Heat-bath dynamics of sequences of 5 letters with forbidden neighbours

Each site of an infinite chain holds one of a, b, c, d, e. There may be no string cd, ce, dc, de, ec or ed. All allowed configurations have equal weight. At rate 1 each site is redrawn given all the others. Bound the generator's gap Δ in equilibrium.

All bounds are rounded outwards (lower ones down, upper ones up). The percentage width comes from the printed bounds, as does the percentage after “at least”, which is rounded down.

Minus the generator is H = Σhᵢ, with projectors hᵢ = 1 − (conditional average over site i). In each context, with a dot for that site, the odds of a:b:c:d:e are
1:1:1:1:1 in a·a a·b b·a b·b
1:1:1:0:0 in a·c b·c c·a c·b c·c
1:1:0:1:0 in a·d b·d d·a d·b d·d
1:1:0:0:1 in a·e b·e e·a e·b e·e
1:1:0:0:0 in c·d c·e d·c d·e e·c e·d
The moves connect all fillings of 2 or more sites, so only constants are invariant.

Path coupling gives Δ ≥ κ if a one-site difference between two copies always heals faster, by κ, than it spreads. The same update rule extends to forbidden configurations, so the copies may pass through those. The difference heals at rate 1, and spreads at the total variation by which it shifts a neighbour's law. When the site beyond is a, b, c, d, e, that is:
difference | either side | worst total
a/b | 0, 0, 0, 0, 0 | 0
a/c | 2/5, 2/5, 0, 1/3, 1/3 | 4/5
a/d | 2/5, 2/5, 1/3, 0, 1/3 | 4/5
a/e | 2/5, 2/5, 1/3, 1/3, 0 | 4/5
b/c | 2/5, 2/5, 0, 1/3, 1/3 | 4/5
b/d | 2/5, 2/5, 1/3, 0, 1/3 | 4/5
b/e | 2/5, 2/5, 1/3, 1/3, 0 | 4/5
c/d | 1/3, 1/3, 1/3, 1/3, 0 | 2/3
c/e | 1/3, 1/3, 1/3, 0, 1/3 | 2/3
d/e | 1/3, 1/3, 0, 1/3, 1/3 | 2/3
So κ = 1 − 4/5 = 1/5.

H² is H plus anticommutators, and only nearby ones can be negative. They obey {hᵢ,hⱼ} ≥ −c(hᵢ + hⱼ), with c the largest canonical correlation below 1 between the two sites, given the rest. The leading cases, one for each nonzero value:
context | joint weights | c²
a··a | [[1,1,1,1,1], [1,1,1,1,1], [1,1,1,0,0], [1,1,0,1,0], [1,1,0,0,1]] | (225x − 16)(9x − 1)² = 0, x = 1/9
a··c | [[1,1,1,0,0], [1,1,1,0,0], [1,1,1,0,0], [1,1,0,0,0], [1,1,0,0,0]] | 2/15
So c ≤ 0.366: H² ≥ (1 − 2c)H gives Δ ≥ 0.268.

The transfer matrix on a, b, c, d, e is [[1,1,1,1,1], [1,1,1,1,1], [1,1,1,0,0], [1,1,0,1,0], [1,1,0,0,1]]. From (x + 1)x(x − 1)²(x − 4) = 0 its top eigenvalue is 4, with eigenvector (3, 3, 2, 2, 2). So P(a) = 3/10, P(b) = 3/10, P(c) = 2/15, P(d) = 2/15, P(e) = 2/15.

Upper bounds. A test function Σₓe^(ikx)uₓ gives Δ ≤ f/S, its Dirichlet form over its variance, per site. Below, [w] is 1 where the string w occurs and 0 elsewhere. For u = [c] at k = 0, f sums probability × rate × |change|² over one direction of each move that contributes: a(c→a)a 3/160 × 1/5 × 1; a(c→a)b 3/160 × 1/5 × 1; a(c→a)c 1/80 × 1/3 × 1; a(c→b)a 3/160 × 1/5 × 1; a(c→b)b 3/160 × 1/5 × 1; a(c→b)c 1/80 × 1/3 × 1; a(d→c)a 3/160 × 1/5 × 1; a(d→c)b 3/160 × 1/5 × 1; a(e→c)a 3/160 × 1/5 × 1; a(e→c)b 3/160 × 1/5 × 1; b(c→a)a 3/160 × 1/5 × 1; b(c→a)b 3/160 × 1/5 × 1; b(c→a)c 1/80 × 1/3 × 1; b(c→b)a 3/160 × 1/5 × 1; b(c→b)b 3/160 × 1/5 × 1; b(c→b)c 1/80 × 1/3 × 1; b(d→c)a 3/160 × 1/5 × 1; b(d→c)b 3/160 × 1/5 × 1; b(e→c)a 3/160 × 1/5 × 1; b(e→c)b 3/160 × 1/5 × 1; c(c→a) 1/30 × 1/3 × 1; c(c→b) 1/30 × 1/3 × 1. S is the Fourier sum of the covariances at all distances. The best few distinct bounds from each length of string, with k the best multiple of π/2 or π/3 for each u:
u | mean | covariance at distance 0, 1, … | k | S | f | Δ ≤
[a] | 3/10 | 21/100, −3/200, 3/800 | π | 1/4 | 121/600 | 121/150
[c] | 2/15 | 26/225, 7/450, 13/1800 | 0 | 554/3375 | 89/900 | 0.603
[a] − [c] | 1/6 | 73/180, −7/360, 23/1440 | π | 433/900 | 133/360 | 665/866
[c] − [d] | 0 | 4/15, 1/15, 1/60 | 0 | 4/9 | 41/180 | 41/80
[ac] | 1/20 | 19/400, −1/400, 1/1600 | 0 | 87/2000 | 109/1800 | 1.40
[cc] | 1/30 | 29/900, 13/1800, 7/7200 | 0 | 671/13500 | 1/18 | 750/671
Optimizing u on 2, 3, 4 sites (14, 58, 230 parameters, 0.2 s) gives Δ ≤ 0.5124, 0.501, 0.500 at k = 0.

Lower bounds. Let εₘ be the least nonzero level of m consecutive terms with the worst fixed boundary. Terms more than 1 apart commute, so their products are ≥ 0, and ‖h‖ ≤ 1. Squaring the block and adding its translates, as Knabe did, then gives Δ ≥ (mεₘ − 1)/(m − 1). Gosset and Mozgunov's weights j(m + 1 − j) on the terms give (25/21)(ε₄ − 1/5) at m = 4. A semidefinite program also finds a γ for which H² − γH splits into positive m-term pieces and positive distant products, so Δ ≥ γ.
m | largest matrix | εₘ ≥ | that boundary | Knabe | Gosset–Mozgunov | unknowns in the program | γ | seconds
2 | 19 | 0.6348 | a…c | 0.2696 | 0.2696 | 91 | 0.305 | 0.08
3 | 77 | 0.5466 | c…c | 0.3199 | 0.3425 | 1896 | 0.474 | 3
4 | 307 | 0.5499 | a…c | 0.399 | 0.416 | – | not run | 0.4

So 0.474 ≤ Δ ≤ 0.500, a width of 5.2% of the upper bound. The level ε₄ exceeds Δ by at least 9.9%.